Boundary terms in a cluster bound for the spinless model with two repulsions on the square lattice at n = 1/2

Spinless fermions move on an infinite two-dimensional lattice. The bond vectors, in the lattice basis, are of two types:
  α: (1,0), (0,1), with t = 1, V = 4
  β (farther pairs): (1,1), (1,−1), with t = 0, V = 3
Each site has eight bonds.

  H = Σ_bonds [−t T_ij + V q_i q_j],

with T_ij = c†_i c_j + h.c. and q_i = n_i − ½. There are n = 1/2 fermions per site, and e is the ground-state energy per site.

Take the cluster 00 01 02 10 11 12 20 21 22, with sites numbered 1 to 9 in that order. Sites are named by position, so 10 is the site at (1,0). Which equalities between the means of equivalent operators raise its lower bound on e most, once the weights of H's own terms are optimized?

Bounds are rounded outwards (lower ones down, upper ones up). Gaps and percentages come from the printed numbers.

Averaging a ground state over the lattice's symmetries keeps its energy and gives equivalent terms equal means. So if a cluster operator h has the same total coefficient, for each type of term, as one cell of H, then e = ⟨h⟩, which is at least the lowest level λ of h over all sectors of particle number. Particle–hole symmetry makes a chemical potential unnecessary. A cluster's means refer to the lowest state of h, or to a mixture if there are several. The cluster has the bonds α 12 14 23 25 36 45 47 56 58 69 78 89, β 15 24 26 35 48 57 59 68. Equal weights give
  h = −(1/6)(T_12 + T_14 + T_23 + T_25 + T_36 + T_45 + T_47 + T_56 + T_58 + T_69 + T_78 + T_89) + (2/3)(q_1 q_2 + q_1 q_4 + q_2 q_3 + q_2 q_5 + q_3 q_6 + q_4 q_5 + q_4 q_7 + q_5 q_6 + q_5 q_8 + q_6 q_9 + q_7 q_8 + q_8 q_9) + 0.75(q_1 q_5 + q_2 q_4 + q_2 q_6 + q_3 q_5 + q_4 q_8 + q_5 q_7 + q_5 q_9 + q_6 q_8),
and e ≥ −1.7658. The largest sector has 126 states. Some of the means that should agree are (uncertified)
  T_12 0.535, T_25 0.139;
  q_1 q_2 −0.094, q_2 q_5 −0.018;
  q_1 q_5 −0.099, q_2 q_4 −0.038.
The optimized weights round to
  h = −1.09(T_12 + T_14 + T_23 + T_36 + T_47 + T_69 + T_78 + T_89)/8 − 0.91(T_25 + T_45 + T_56 + T_58)/4 + 5.41(q_1 q_2 + q_1 q_4 + q_2 q_3 + q_3 q_6 + q_4 q_7 + q_6 q_9 + q_7 q_8 + q_8 q_9)/8 + 2.59(q_2 q_5 + q_4 q_5 + q_5 q_6 + q_5 q_8)/4 + 2.68(q_1 q_5 + q_3 q_5 + q_5 q_7 + q_5 q_9)/4 + 3.32(q_2 q_4 + q_2 q_6 + q_4 q_8 + q_6 q_8)/4.
With 0, 1, 2, … fermions the lowest levels are about 3.50, 0.65, −0.68, −1.674, −1.673, −1.673, −1.674, −0.68, 0.65, 3.50. The proved minimum gives e ≥ −1.6739. A separate certificate, not shown, has less rounded coefficients, and its own minimum over all particle numbers gives −1.6738.

Upper bounds come from trial states. Uncorrelated sites, filled at random, have energy 0. A Hartree–Fock state in a doubled cell (densities that differ by up to 0.94 on equivalent sites) gives e ≤ −1.6221. Separate strips holding 17/20 of the bonds, in matrix-product states of bond dimension 50, give e ≤ −1.4138. A gap is the distance from a lower bound to −1.6221, relative to the energy 1.6221 gained over the uncorrelated sites.

If operators F and G are equivalent in the lattice, a multiple of F − G may be added to h, and the best one forces ⟨F⟩ = ⟨G⟩. Below, operators are averaged over the permutations generated by (2 4)(3 7)(6 8) and (1 3)(4 6)(7 9). For the five types of operator whose means disagree most, among simple ones on up to three orbitals, imposing just the most violated relation gives
  q_1 q_3 − q_2 q_8, with mean 0.021: e ≥ −1.6649;
  q_1 T_26 − q_2 T_57, with mean 0.013: e ≥ −1.6728;
  q_1 T_24 − q_5 T_24, with mean 0.012: e ≥ −1.6736;
  q_1 T_35 − q_2 T_48, with mean 0.006: e ≥ −1.6736;
  q_5 T_13 − q_2 T_46, with mean 0.004: e ≥ −1.6727.
Each step below makes such trials and keeps the best, reoptimizing all coefficients. An arrow is a translation, and ~ another symmetry.
step | F | G | their sites | ⟨F⟩, ⟨G⟩ before | both after | lower bound | its rise as a share of the starting gap
1 | q_1 q_3 | q_2 q_8 | 00 02 ~ 01 21 | 0.195, 0.174 | 0.189 | −1.6649 | 17%
2 | q_1 T_24 | q_5 T_24 | 00 01 10 ~ 11 01 10 | 0.019, −0.034 | −0.007 | −1.6596 | 10%
3 | q_1 T_35 | q_2 T_48 | 00 02 11 ~ 01 10 21 | 0.014, −0.010 | −0.009 | −1.6562 | 6.6%
4 | q_2 T_17 | q_1 T_28 | 01 00 20 ~ 00 01 21 | 0.008, −0.001 | −0.0004 | −1.6536 | 5.0%
5 | q_5 T_13 | q_2 T_46 | 11 00 02 ~ 01 10 12 | 0.010, 0.005 | 0.008 | −1.6518 | 3.5%

Optimizing the weights of H's terms imposes 3 relations and gives −1.6738. Whole families add to that:
family | more relations | lower bound | share of that gap closed
+ q_i q_j | 1 | −1.6649 | 17%
+ q_k T_ij | 7 | −1.6673 | 13%
+ the families on up to two orbitals together | 1 | −1.6649 | 17%
+ the families on up to three orbitals together | 8 | −1.6517 | 43%
The single families' largest mismatches at the optimized weights are q_1 q_3 0.195 against q_2 q_8 0.174; q_1 T_26 0.016 against q_2 T_57 0.003.
The last row took 0.2 s from a warm start, and the five chosen relations reach 99.5% of its gain over their starting point.

The gap 0.0296 of the best bound splits among the terms of H by the difference of their uncertified means:
term | coefficient per site | mean in the bound | in the best trial state | part of the gap
T_ij on α bonds | −2 | 0.17855 | 0.11925 | 0.119
q_i q_j on α bonds | 8 | −0.01689 | −0.00711 | 0.078
q_i q_j on β bonds | 6 | −0.19325 | −0.22113 | −0.167

Result: −1.6517 ≤ e ≤ −1.6221, a gap of 1.8%. The lower bound comes from adding the families on up to three orbitals together, by a separate certificate that is not shown.